Stability against breakup of charges (+4, −1, −1, −1, −1) of masses (3, 2, 1.5, 1, 1) in a plane

Five point charges move in a continuous plane, with H = Σ pᵢ²/2mᵢ + Σᵢ<ⱼ qᵢqⱼ/rᵢⱼ and ħ = 1. Particles 1 to 5 have charges +4, −1, −1, −1, −1 and masses 3, 2, 1.5, 1, 1. E is the bottom of the spectrum, at zero total momentum, with identical particles symmetric in space. Labels such as 12 name groups of particles. Is there a bound state, and by how much?

All bounds are rounded outwards (lower ones down, upper ones up). Percentages come from the printed numbers and, except the first trial function's, are rounded down.

By the HVZ theorem the continuum starts at the lowest breakup into two fragments. A trial energy proves binding only against lower bounds on those. A fragment with no attraction counts as 0, and a pair with attraction −g/r and ν = 1/mᵢ + 1/mⱼ has −2g²/ν. Triples are bounded below by a verified local energy (Barta) or by their pairs, and quadruples by a splitting into triples. Upper bounds come from Gaussians or from their own breakups. Rounded outwards:
12: g = 4, ν = 5/6, energy −38.4
13: g = 4, ν = 1, energy −32
14, 15: g = 4, ν = 4/3, energy −24
123: [−61.734, −61.586], at least 60% below its pair 12
124, 125: [−54.973, −54.827], at least 42% below its pair 12
134, 135: [−48.910, −48.788], at least 52% below its pair 13
145: [−41.657, −41.546], at least 73% below its pair 14
1234, 1235: [−72.528, −71.506]
1245: [−66.399, −65.564]
1345: [−60.660, −59.871]

The breakups, up to symmetry, are:
fragments | their charges | energy
1234 + 5 | +1, −1 | [−72.528, −71.506]
1245 + 3 | +1, −1 | [−66.399, −65.564]
123 + 45 | +2, −2 | [−61.734, −61.586]
1345 + 2 | +1, −1 | [−60.660, −59.871]
124 + 35 | +2, −2 | [−54.973, −54.827]
134 + 25 | +2, −2 | [−48.910, −48.788]
145 + 23 | +2, −2 | [−41.657, −41.546]
345 + 12 | −3, +3 | −38.4
245 + 13 | −3, +3 | −32
234 + 15 | −3, +3 | −24
2345 + 1 | −4, +4 | 0
The lowest is 1234 + 5. If the lowest breakup has oppositely charged fragments, their 1/r tail binds them. Here every breakup is of that type. So the system is bound whatever a trial function gives.

A first trial function is exp(−Σ aᵢⱼrᵢⱼ²), with a₁₂ = 31, a₁₃ = 18, a₁₄ = a₁₅ = 3.7 and the rest zero. Its kinetic energy is Σaν ≈ (31 × 5/6 + 18 × 1 + 2 × 3.7 × 4/3) ≈ 53.7. Each ⟨1/r⟩ is √(2π/Ω), where Ω is the pair's resistance in a network of conductances aᵢⱼ: Ω₁₂ = 0.03226, Ω₁₃ = 0.05556, Ω₁₄ = Ω₁₅ = 0.2703, Ω₂₃ = 0.08781, Ω₂₄ = Ω₂₅ = 0.3025, Ω₃₄ = Ω₃₅ = 0.3258, Ω₄₅ = 0.5405. The potential energy is −4 × 13.96 − 4 × 10.63 − 8 × 4.821 + 8.459 + 2 × 4.558 + 2 × 4.392 + 3.410 ≈ −107.2. The total, about −53.5, is 26% short of −72.528.

Sums of such Gaussians, symmetrized and with every aᵢⱼ locally optimized as a random search adds terms, under a growing cap on their widths, give in ball arithmetic the upper bounds U. Margins are relative, and rounded down.
Gaussians | U | margin below −72.528 | below −71.506 (no proof) | seconds
1 | −56.8 | −21.7% | −20.6% | 0.02
4 | −71.1 | −1.97% | −0.568% | 0.09
12 | −75.4 | 3.95% | 5.44% | 0.5
35 | −76.553 | 5.54% | 7.05% | 1.5
100 | −76.788 | 5.87% | 7.38% | 4.3
300 | −76.824 | 5.92% | 7.43% | 24

U first passes −72.528 with 12 Gaussians. The system is bound, by at least 4.29. A separate splitting of H into triples gives E ≥ −79.74, so the binding energy is at most 8.24.

In the last trial state (⟨1/r⟩ is rounded so as to raise the energy, and ⟨r⟩ is uncertified):
pairs | qᵢqⱼ | ⟨1/r⟩ | ⟨r⟩ | ⟨r⟩ of the pair alone
12 | −4 | 17.471 | 0.119 | 0.104
13 | −4 | 13.522 | 0.157 | 0.125
14, 15 | −4 | 8.3122 | 0.268 | 0.167
23 | +1 | 8.7934 | 0.197 | –
24, 25 | +1 | 6.2279 | 0.295 | –
34, 35 | +1 | 5.6043 | 0.318 | –
45 | +1 | 4.3657 | 0.399 | –